¹⁴⁴Sm in the g7/2–d5/2–d3/2–h11/2–s1/2 shell model with a Gaussian force

¹⁴⁴Sm is modelled as twelve protons outside an inert ¹³²Sn core, in the finite basis of the orbits 0g7/2, 1d5/2, 1d3/2, 0h11/2 and 2s1/2 at ε = 0, 1, 2.4, 2.8 and 3 MeV. They interact only through the force v exp(−r₁₂²/b²), for oscillator orbitals of length b, with v = −24 MeV in spin singlets and 0 MeV in triplets. Bound the ground-state energy E, the lowest of 1.2×10⁷ levels.

Bounds are rounded outwards (lower ones down, upper ones up). Gaps come from the printed numbers, and each set of other percentages is rounded to sum to 100%, counting any unlisted rest.

Some diagonal elements of the interaction V, in MeV:
g7/2–g7/2, J = 0, 2, 4, 6: −1.07, −0.51, −0.24, −0.12
g7/2–d5/2, J = 1…6: 0, −0.07, −0.06, −0.17, −0.10, −0.59
g7/2–d3/2, J = 2…5: −0.61, −0.17, −0.20, −0.04
d5/2–d5/2, J = 0, 2, 4: −1.19, −0.44, −0.22
d5/2–d3/2, J = 1…4: 0, −0.22, 0, −0.89
d3/2–d3/2, J = 0, 2: −0.79, −0.26
Between J = 0 pairs in g7/2, d5/2, d3/2, h11/2, s1/2, V ≈ [−1.07, −0.38, −0.31, −1.01, −0.16; −0.38, −1.19, −0.97, −0.46, −0.48; −0.31, −0.97, −0.79, −0.37, −0.39; −1.01, −0.46, −0.37, −1.17, −0.21; −0.16, −0.48, −0.39, −0.21, −1.23].

Average over all determinants of (g7/2)⁸ (d5/2)⁴. Pair counts times means of the unrounded V are 28·(−0.2648) for g7/2–g7/2, 32·(−0.2298) for g7/2–d5/2 and 6·(−0.3608) for d5/2–d5/2. With Σε = 4, this centroid gives E ≤ −12.93.

H is the sum over 66 pairs of V + (ε₁ + ε₂)/11, whose lowest eigenvalues are at least −2.750 (J = 0⁺), −1.676 (J = 2⁺), −1.164 (J = 0⁺) and −1.075 (J = 4⁺). So E ≥ 66·(−2.750) ≥ −181.50. By Yang's bound one pair state holds at most 12·22/(2·32) = 33/8 pairs, so filling the multiplets gives E ≥ (33/8)·(−2.750) + (165/8)·(−1.676) + (33/8)·(−1.164) + (297/8)·(−1.075) ≥ −90.63.

Minimizing ⟨H⟩ over two-body density matrices that obey necessary conditions gives a lower bound. Coupled to good angular momentum, the matrix has 160 entries. D, Q and G require ⟨O†O⟩ ≥ 0 for O = aa, a†a† and a†a, and T1 and T2 require ⟨O†O + OO†⟩ ≥ 0 for a†a†a† and a†a†a, in blocks labelled by the rank and parity of O. Where a row's optimum clearly violates a block not yet imposed, one is named.
conditions | blocks, largest size | E ≥ | gap | violated eigenvalue | time
D | 17, 9 | −181.47 | 7165% | G(1⁺): −5.8 | 50 ms
DQ | 34, 9 | −181.20 | 7153% | G(1⁺): −5.0 | 0.1 s
DG | 37, 14 | −16.10 | 37% | Q(4⁺): −0.056 | 0.1 s
DQG | 54, 14 | −16.08 | 36% | T2(1/2⁺): −0.075 | 0.1 s
+T1 | 81, 37 | −16.03 | 34% | T2(1/2⁺): −0.046 | 0.9 s
+T2 | 112, 118 | −15.64 | 17% | – | 13 s
From above, Hartree–Fock (90 ms) gives −13.39 and seniority 0 (91 states, 70 ms) gives −15.25. So −15.64 ≤ E ≤ −15.25 MeV, with the lower bound from the +T2 row, whose own certificate isn't printed. Gaps to that upper bound are shares of 2.32 MeV, the trial state's gain below the centroid, and include that state's own error.

In the trial state, the DQG certificate's squares make up its gap of 0.83 MeV (G 58%, D 38%, Q 4%). Of its 20 G blocks, these matter most. Listed, from unrounded values, are the lowest eigenvalue at the DQ optimum, the MeV lost if the block is dropped, its squares' value in the trial state, and the main transitions in its leading square.
block | eigenvalue | loss | value | transitions
(1⁺) | −5.00 | 17 | 0.03 | 37% h11/2→h11/2, 22% d3/2→d5/2, 17% d5/2→d5/2
(2⁻) | −3.06 | 1.5 | 0.19 | 94% h11/2→g7/2, 6% g7/2→h11/2
(3⁺) | −5.00 | 1.4 | 0.03 | 47% h11/2→h11/2, 22% s1/2→d5/2, 19% d5/2→d5/2
(3⁻) | −3.36 | 0.32 | 0.06 | 66% h11/2→g7/2, 29% h11/2→d5/2, 4% d5/2→h11/2
(4⁻) | −3.36 | 0.26 | 0.03 | 42% h11/2→d3/2, 35% h11/2→g7/2, 12% d3/2→h11/2
(2⁺) | −5.00 | 0.23 | 0.12 | 30% d3/2→d5/2, 17% d5/2→g7/2, 16% d3/2→g7/2
(5⁺) | −5.00 | 0.098 | 0.001 | 90% h11/2→h11/2, 7% d5/2→d5/2
(4⁺) | −4.95 | 0.032 | 0.01 | 31% d3/2→d5/2, 26% d5/2→g7/2, 25% s1/2→g7/2

The orbits' occupations (uncertified), and the number of pairs in the fullest J = 0 state, with I the total spin:
optimum | g7/2 | d5/2 | d3/2 | h11/2 | s1/2 | pairs | ⟨I²⟩
DQ | 3.30 | 3.00 | 1.96 | 2.74 | 1.00 | 66.00 | −1843.1
DQG | 7.17 | 3.82 | 0.40 | 0.47 | 0.14 | 1.81 | 0.0
+T1 | 7.24 | 3.77 | 0.43 | 0.45 | 0.12 | 1.90 | 0.007
+T2 | 7.34 | 3.75 | 0.42 | 0.40 | 0.09 | 1.93 | 1.2
Hartree–Fock | 7.98 | 3.92 | 0.07 | 0 | 0.03 | 1.00 | 5.4
seniority 0 | 7.27 | 3.74 | 0.47 | 0.42 | 0.10 | 2.15 | 0

With ⟨H⟩ ≤ −15.25 added, the last rung proves that the lowest state has, on average, 6.14 to 7.92 nucleons in g7/2, 2.85 to 4.82 in d5/2, 0.03 to 1.16 in d3/2, 0.05 to 1.14 in h11/2 and 0.00 to 0.52 in s1/2. So g7/2 holds at least 0.08 fewer than the 8 of simple filling.